A particle in a convex heptagon

The vertices are A(2, 0), B(9, 1), C(7, 5), D(6, 6), E(5, 6), F(3, 5) and G(0, 1). Bound the lowest eigenvalue λ of the continuum −∇² with hard walls.

Bounds are rounded outwards (lower ones down, upper ones up), and mean energies are rounded up. Gaps and errors come from the printed bounds.

Each side has a linear function d that vanishes on it, and a point's distance from it is d/|∇d|.

side | function | length | value at (5, 3) | length/distance
AB | d₁ = 7y + 2 − x | 5√2 | 18 | 25/9
BC | d₂ = 19 − 2x − y | 2√5 | 6 | 5/3
CD | d₃ = 12 − x − y | √2 | 4 | 1/2
DE | d₄ = 6 − y | 1 | 3 | 1/3
EF | d₅ = x + 7 − 2y | √5 | 6 | 5/6
FG | d₆ = 4x + 3 − 3y | 5 | 14 | 25/14
GA | d₇ = x + 2y − 2 | √5 | 9 | 5/9

The area is S = 33, the perimeter P = 23.430, and the last column adds up to Q = 8.4524. As d₁ + d₂ + 3d₅ = 42, the inradius is R ≤ 42/(5√2 + √5 + 3√5) ≤ 2.623. With j = 2.4048255… the first zero of J₀, the classical inequalities for convex regions give:

name | inequality | bound
Hersch | λ ≥ (π/2R)² | 0.3586
Makai | λ ≥ (πP/4S)² | 0.3109
Faber–Krahn | λ ≥ πj²/S | 0.5505
Pólya–Szegő | λ ≤ j²Q/2S | 0.7407
Pólya | λ ≤ (πP/2S)² | 1.244

Next, |∇ψ|² = (1/10)(∂xψ − 3∂yψ)² + (1/10)(3∂xψ + ∂yψ)². The longest chords in these directions are (39/22)×(1, −3) (between E and (149/22, 15/22)) and (18/7)×(3, 1) (between G and (54/7, 25/7)). On a chord t×v, the squared derivative along v costs at least π²/t², so λ ≥ π²(242/7605 + 49/3240) ≥ 0.4633.

Barta's bound is the infimum of −∇²φ/φ for a positive φ. With φ = d₁ d₂ d₄^0.3 d₆ that ratio is

0.21/d₄² + 10/(d₁d₂) + 4.2/(d₁d₄) + 50/(d₁d₆) − 0.6/(d₂d₄) + 10/(d₂d₆) − 1.8/(d₄d₆).

Exact Bernstein coefficients on 13 triangles show it to be at least 0.425. At (5, 3.4), where d = (20.8, 5.6, 3.6, 2.6, 5.2, 12.8, 9.8), it is 0.4266. This bound is below Faber–Krahn's.

Crouzeix–Raviart elements prove λ₂ ≥ 1.33, so Temple's bound is mean − variance/(1.33 − mean). The trial states are d₁d₂d₃d₄d₅d₆d₇ times a polynomial. The mean energy and variance below belong to the polynomial that is best for Temple, and Rayleigh's upper bound has its own.

degree | terms | mean | variance | Temple | Rayleigh | gap/Rayleigh | time
0 | 1 | 0.9326 | 0.599 | no bound | 0.9326 | – | 8 ms
1 | 3 | 0.7890 | 0.2785 | 0.2742 | 0.7642 | 64% | 10 ms
2 | 6 | 0.7326 | 0.20314 | 0.3925 | 0.6994 | 44% | 10 ms
4 | 15 | 0.7329 | 0.1743 | 0.4409 | 0.6634 | 34% | 20 ms
6 | 28 | 0.73093 | 0.1522 | 0.4768 | 0.6512 | 27% | 40 ms
8 | 45 | 0.7263 | 0.1343 | 0.5038 | 0.6467 | 22% | 60 ms

Lehmann–Goerisch with 966 quintic finite-element functions gives 0.6431357 ≤ λ ≤ 0.6431364. Measured from the latter, Temple's error at degree 8 is about 39 times Rayleigh's. At C, with 161.6°, ψ grows as r^1.11, but these polynomials as r².